26 particles with the Riesz repulsion 1/r⁹ in a periodic 3D cell

26 identical classical particles lie in a periodic cell of volume 26, which is the primitive cell of a bcc lattice. They and their images interact by v(r) = 1/r⁹. Enclose e₀, the least value of the energy per particle e.

Bounds are rounded outwards (lower ones down, upper ones up). Gaps come from the printed bounds.

The edges are 3.232, 3.232, 3.232, and the wave exp(2πik·x) with indices (n₁ n₂ n₃) has k² = q/6.966, where q = n₁² + n₂² + n₃² + n₁n₂ + n₁n₃ + n₂n₃. Take Ewald's split v = s + w with s = ∫ exp(−τr²) τ^(7/2) dτ/Γ(9/2) over τ > π, and let a hat denote the Fourier transform. Then e = b + ½ Σ s(r) + ½ Σ m ŵ(k). The first sum is over a particle's partners and images, averaged over particles, and the second over k ≠ 0, with m = |Σ exp(2πik·x)|²/676. The constant is b = [ŵ(0) − w(0)]/2 = 0.825. Both sums are nonnegative, so e₀ ≥ 0.82.

A Bravais lattice fits if its reciprocal basis has integer indices with determinant ±26. The best found are:
basis | q | first three r (partners) | ½ Σ s | ½ Σ m ŵ | e, at most
(1 0 2) (2 −3 0) (2 2 −2) | 7, 7, 8 | 1.002 (2), 1.035 (4), 1.241 (4) | 1.79 | 0.28 | 2.90
(1 0 2) (0 3 −1) (3 −2 −2) | 7, 7, 9 | 0.963 (2), 1.055 (2), 1.103 (2) | 1.85 | 0.27 | 2.95
(1 0 2) (1 −3 0) (3 1 −2) | 7, 7, 9 | 0.939 (2), 1.081 (2), 1.103 (2) | 2.05 | 0.28 | 3.16
(1 0 2) (3 −1 −2) (0 3 −2) | 7, 7, 7 | 1.002 (6), 1.369 (6), 1.464 (6) | 2.14 | 0.30 | 3.27
The best of 304 numerical descents is lower by 0.58. A particle's nearest partners average 1.85 at 1.07, 2.08 at 1.08–1.09, 5.54 at 1.10–1.15, 0.92 at 1.17, 0.46 at 1.19 and 0.92 at 1.25, and its verified energy gives e₀ ≤ 2.32.

Following Delsarte and Yudin, move a function g(x) = Σ g_k cos(2πk·x)/26 from the first sum to the second. Both stay nonnegative if g lies below s summed over images and g_k ≥ −ŵ(k), and the bound rises by [g₀ − g(0)]/2. Linear programs find g, and Taylor bounds on boxes prove the inequality. Gaps are relative to the 1.50 between b and the upper bound. Unused waves have g_k = 0, so their ½ Σ m ŵ is dropped, which is listed for the best trial on the same scale. The relaxed (dual) optimum can give an unused wave an impossible m ≤ −0.002, and the first with k² < 5.5 is named.
q up to | waves | lower bound | gap | dropped | violated | seconds
2 | 18 | 0.98 | 89% | 16% | m(2 0 −1) = −0.24 | 0.1
5 | 78 | 1.77 | 37% | 15% | m(3 −1 −1) = −0.36 | 0.2
8 | 140 | 1.86 | 31% | 12% | m(4 0 −1) = −0.044 | 0.3
17 | 428 | 2.12 | 13% | under 0.1% | m(4 2 −3) = −0.084 | 0.5
25 | 766 | 2.15 | 11% | under 0.1% | m(6 −1 −1) = −0.13 | 1.6
34 | 1204 | 2.16 | 11% | under 0.1% | m(7 −1 −2) = −0.0074 | 1.8
So 2.16 ≤ e₀ ≤ 2.32.

Some waves of the best certificate, with m averaged over those related by symmetry (uncertified; 0 means zero within the solvers' tolerance):
indices | number | q | k | ŵ | ŵ + g_k | m, relaxed | m, trial
(1 0 0) | 12 | 1 | 0.379 | 2.62 | 6.98 | 0 | 2×10⁻⁵
(1 1 −1) | 6 | 2 | 0.536 | 1.45 | 3.90 | 0 | 3×10⁻⁵
(2 0 −1) | 24 | 3 | 0.656 | 0.819 | 2.06 | 0 | 0.00081
(2 0 0) | 12 | 4 | 0.758 | 0.471 | 1.01 | 0 | 0.00077
(2 1 −1) | 24 | 5 | 0.847 | 0.274 | 0.455 | 0 | 0.0003
(3 −1 −1) | 8 | 6 | 0.928 | 0.160 | 0.096 | 0 | 0.033
(3 0 −1) | 48 | 7 | 1.002 | 0.0948 | 0 | 0.016 | 0.0099
(2 2 −2) | 6 | 8 | 1.072 | 0.0563 | 0.035 | 0 | 0.0002
(3 0 0) | 12 | 9 | 1.137 | 0.0336 | 0 | 0.49 | 0.61
(3 1 −2) | 24 | 9 | 1.137 | 0.0336 | 0 | 0.17 | 0.13
(3 1 −1) | 24 | 10 | 1.198 | 0.0202 | 0 | 0.049 | 0.016
(4 −1 −1) | 24 | 11 | 1.257 | 0.0121 | 0 | 0.053 | 0.022
(4 0 −2) | 24 | 12 | 1.313 | 0.00733 | 0 | 0.0030 | 0.016
Over all waves, and from unrounded values, the trial's ½ Σ (ŵ + g_k) m is 48% of the gap, with 13% from (2 0 −1), and its pairs' s − g is the rest.

The infinite fcc crystal has e = 2.21. That lies within the enclosure, so no frustration is proved.